Glauber dynamics of the three-state Potts model on the two-leg ladder

Every site of the two-leg ladder (each site has 2 leg bonds and 1 rung bond) has a colour a, b or c. A configuration's weight has a factor 1/4 per leg bond with equal colours, 4/3 per rung bond with equal colours and 1/2 per a. At rate 1 each site is redrawn given the rest. Bound the generator's least nonzero decay rate Δ, for all large periodic systems whose length is a multiple of 6 cells.

All bounds and ranges are rounded outwards (lower limits down, upper ones up). The percentage width comes from the printed bounds.

Dobrushin's bound. A one-site difference between two coupled copies heals at rate 1. It spreads to a neighbour no faster than its influence, the total variation by which it changes that neighbour's law. So Δ ≥ 1 − Σ influence. Throughout, outside neighbours are treated as independent, even if shared or adjacent, which only adds cases. A site's law, as one neighbour (the partner) changes, with one row for each value of its odds, up to symmetry:
other neighbours | odds a:b:c without the partner | odds if the partner is a, b, c | influence
leg bond:
leg a, rung a | 1:6:6 | 1:24:24, 2:3:12, 2:12:3 | 9/17
leg a, rung b | 3:32:24 | 3:128:96, 3:8:24, 3:32:6 | 792/1435
leg b, rung a | 8:3:12 | 2:3:12, 32:3:48, 8:3:3 | 117/238
leg b, rung c | 6:3:16 | 3:6:32, 24:3:64, 6:3:4 | 252/533
leg b, rung b | 3:2:6 | 3:8:24, 6:1:12, 6:4:3 | 207/455
rung bond:
leg aa | 1:32:32 | 1:24:24, 3:128:96, 3:96:128 | 32/227
leg ab | 1:2:8 | 2:3:12, 3:8:24, 3:6:32 | 136/1435
leg bc | 2:1:1 | 8:3:3, 6:4:3, 6:3:4 | 10/91
leg bb | 8:1:16 | 32:3:48, 6:1:12, 24:3:64 | 944/7553
With the largest influences rounded up, 1 − (2·0.552 + 1·32/227) is about −0.24, so it fails.

Pairs. Minus the generator is a sum H of projectors hₓ = 1 − (conditional average over site x), which commute unless adjacent, so H² ≥ H + Σ{h,h′} over bonds. Also {h,h′} ≥ −c(h + h′), with c the two sites' maximal correlation given the rest. The largest distinct values:
bond | their odds without each other | joint weights | c²
leg | 1:6:6, 1:6:6 | [[1,24,24], [24,36,144], [24,144,36]] | 81/289
leg | 1:6:6, 3:32:24 | [[3,128,96], [72,192,576], [72,768,144]] | 0.2889
leg | 3:32:24, 3:32:24 | [[9,384,288], [384,1024,3072], [288,3072,576]] | 0.2985
leg | 3:32:24, 3:24:32 | [[9,288,384], [384,768,4096], [288,2304,768]] | 0.2971
rung | 1:32:32, 1:32:32 | [[1,24,24], [24,1024,768], [24,768,1024]] | 1024/51529
rung | 1:32:32, 1:2:8 | [[2,3,12], [48,128,384], [48,96,512]] | 0.0125
rung | 8:1:16, 8:1:16 | [[64,6,96], [6,1,12], [96,12,256]] | 0.0152
rung | 8:1:16, 2:1:1 | [[64,24,24], [6,4,3], [96,48,64]] | 0.0125
So c ≤ 0.5464 on leg bonds and 32/227 on rung bonds. Then 1 − (2·0.5464 + 1·32/227) is about −0.23, so it fails.

Clusters. A semidefinite program shares the products in H² among the bonds and the connected sets of k sites, so that each set's Σb{h,h′} + Σah is ≥ 0 for every boundary. Then Δ ≥ 1 − Σa, summed over the sets that contain a site.
k | shapes | boundary cases | Δ ≥ (each a constant) | Δ ≥ (each a depends on the neighbours) | unknowns in the latter | seconds
2 | 2 | 66 | fails (≈ −0.23) | fails (≈ −0.047) | 45 | 0.08
3 | 2 | 363 | 0.0327 | 0.152 | 167 | 5
Without the positive products of non-neighbours, k = 3 gives 0.102.

Upper bound. Δ ≤ ⟨H²⟩/⟨H⟩ for any test function. Take Σεₓuₓ, with u = 0, 1, −1 on a, b, c and ε changing sign across leg bonds only. With dₓ = hₓuₓ, the ratio is 1 + 2Σ_bonds Re(ε*ε′)⟨dd′⟩/Σ_sites |ε|²⟨d²⟩. Each average lies between its extremes over all boundary conditions of a surrounding patch:
patch | ⟨d²⟩ | ⟨dd′⟩ leg | ⟨dd′⟩ rung | Δ ≤
6 sites (0.01 s) | 0.408 to 0.572 | 0.131 to 0.21 | −0.0491 to −0.027 | 0.495
10 sites (0.03 s) | 0.489 to 0.535 | 0.159 to 0.183 | −0.0438 to −0.0372 | 0.337
12 sites (0.2 s) | 0.496 to 0.516 | 0.165 to 0.182 | −0.0418 to −0.038 | 0.287
Per cell, the last is 1 + (−4·0.165 − 2·0.038)/(2·0.516). So 0.152 ≤ Δ ≤ 0.287, a width of 47% of the upper bound.